Checking a proposed bound for a compass model in a field on a triangle with a tail

Each site has a spin ½ with Pauli matrices X, Y, Z, and a string is a product of these. A bound on the lowest eigenvalue E₀ is claimed by adding the numbered lines. Is the proof sound, and is the claim true?
  (a) H = −Z₁Z₂ − X₁X₃ − Y₂Y₃ − Z₃Z₄ − 2X₁ − 2X₂ − X₃ − X₄
    (1) −2X₁ ≥ −2
    (2) −2X₂ − Z₁Z₂ − X₁X₃ − Y₂Y₃ ≥ −√7, as these anticommute
    (3) −X₃ ≥ −1
    (4) −X₄ − Z₃Z₄ ≥ −√2, as these anticommute
    Claim: E₀ ≥ −3 − √2 − √7
  (b) H = −X₁X₂ − 2Z₁Z₃ − 2Y₂Y₃ − X₃X₄ − X₁ − X₂ − X₃ − X₄
    (1) −X₃X₄ − X₃ − X₄ ≥ −1, as the strings commute, and their product keeps the three terms from all being negative
    (2) −X₁ ≥ −1
    (3) −X₂ ≥ −1
    (4) −X₁X₂ − 2Z₁Z₃ − 2Y₂Y₃ ≥ −3, as these anticommute
    Claim: E₀ ≥ −6

Proved bounds are rounded outwards (lower ones down, upper ones up). Percentages come from the rounded numbers as printed.

(a) Line by line:
(1) (−2X₁)² = 4, so the minimum is −2.
(2) X₂ and X₁X₃ commute, and leave the cross term 2(−2X₂)(−X₁X₃) = 4X₁X₂X₃. The square is 7 + 4X₁X₂X₃, so the minimum is −√11, not −√7.
(3) (−X₃)² = 1, so the minimum is −1.
(4) (−X₄ − Z₃Z₄)² = 2, so the minimum is −√2.
The left sides add up to H. With line (2) corrected, the argument proves only E₀ ≥ −2 − √11 − 1 − √2 = −3 − √2 − √11 ≥ −7.7309, against the claimed −3 − √2 − √7 ≈ −7.0600.

For an upper bound, start from the state with X₁ = X₂ = X₃ = X₄ = 1. With c = cos θ and s = sin θ, U = exp(iθG/2) has U†PU = cP + i·sPG if P anticommutes with G. Apply U in turn for
  G = Z₃Y₄, c₁ = 24/25, s₁ = 7/25
  G = Z₂Y₃, c₂ = 40/41, s₂ = −9/41
  G = Y₁Z₂, c₃ = 40/41, s₃ = 9/41
Only products of the fixed strings have nonzero means in the starting state, so ⟨Z₁Z₂⟩ = s₃ = 9/41, ⟨X₁X₃⟩ = c₁c₂c₃ = 1536/1681, ⟨Y₂Y₃⟩ = −s₂c₃ = 360/1681, ⟨Z₃Z₄⟩ = s₁c₂ = 56/205, ⟨X₁⟩ = c₃ = 40/41, ⟨X₂⟩ = c₂c₃ = 1600/1681, ⟨X₃⟩ = c₁c₂ = 192/205, ⟨X₄⟩ = c₁ = 24/25. This gives ⟨H⟩ = −9/41 − 1536/1681 − 360/1681 − 56/205 − 2·(40/41) − 2·(1600/1681) − 192/205 − 24/25 ≤ −7.3720. That is below the claimed bound, so the claim is false.

Hence −7.7309 ≤ E₀ ≤ −7.3720, a gap of 4.9% of the trial energy's depth below the spectrum's mean (at 0). Numerically (uncertified) E₀ ≈ −7.3782, so the lower bound has 98% of the slack.

(b) Line by line:
(1) (−X₃X₄)(−X₃) = X₄, so when the first two terms are negative the third is negative too. The least value is −3, not −1.
(2) (−X₁)² = 1, so the minimum is −1.
(3) (−X₂)² = 1, so the minimum is −1.
(4) (−X₁X₂ − 2Z₁Z₃ − 2Y₂Y₃)² = 9, so the minimum is −3.
The left sides add up to H. With line (1) corrected, the argument proves only E₀ ≥ −3 − 1 − 1 − 3 = −8, against the claimed −6.

For an upper bound, take these blocks side by side (unnormalized, with Z = 1 on ↑):
  2|↑↑↑⟩ + 2|↑↑↓⟩ + 3|↑↓↑⟩ + |↑↓↓⟩ + |↓↑↑⟩ + 3|↓↑↓⟩ + 2|↓↓↑⟩ + 2|↓↓↓⟩ on sites 1, 2 and 3, with ⟨X₁⟩ = ⟨X₂⟩ = 8/9, ⟨X₃⟩ = ⟨X₁X₂⟩ = 7/9, ⟨Z₁Z₃⟩ = ⟨Y₂Y₃⟩ = 4/9
  |↑⟩ + |↓⟩ on site 4, with ⟨X₄⟩ = 1
A term's mean is the product of its parts' means in the blocks. This gives ⟨H⟩ = −7/9 − 2·(4/9) − 2·(4/9) − 7/9 − 8/9 − 8/9 − 7/9 − 1 = −62/9 ≤ −6.8888. That is below the claimed bound, so the claim is false.

Hence −8 ≤ E₀ ≤ −6.8888, a gap of 16% of the trial energy's depth below the spectrum's mean (at 0). Numerically E₀ ≈ −6.8990, so the lower bound has over 99% of the slack.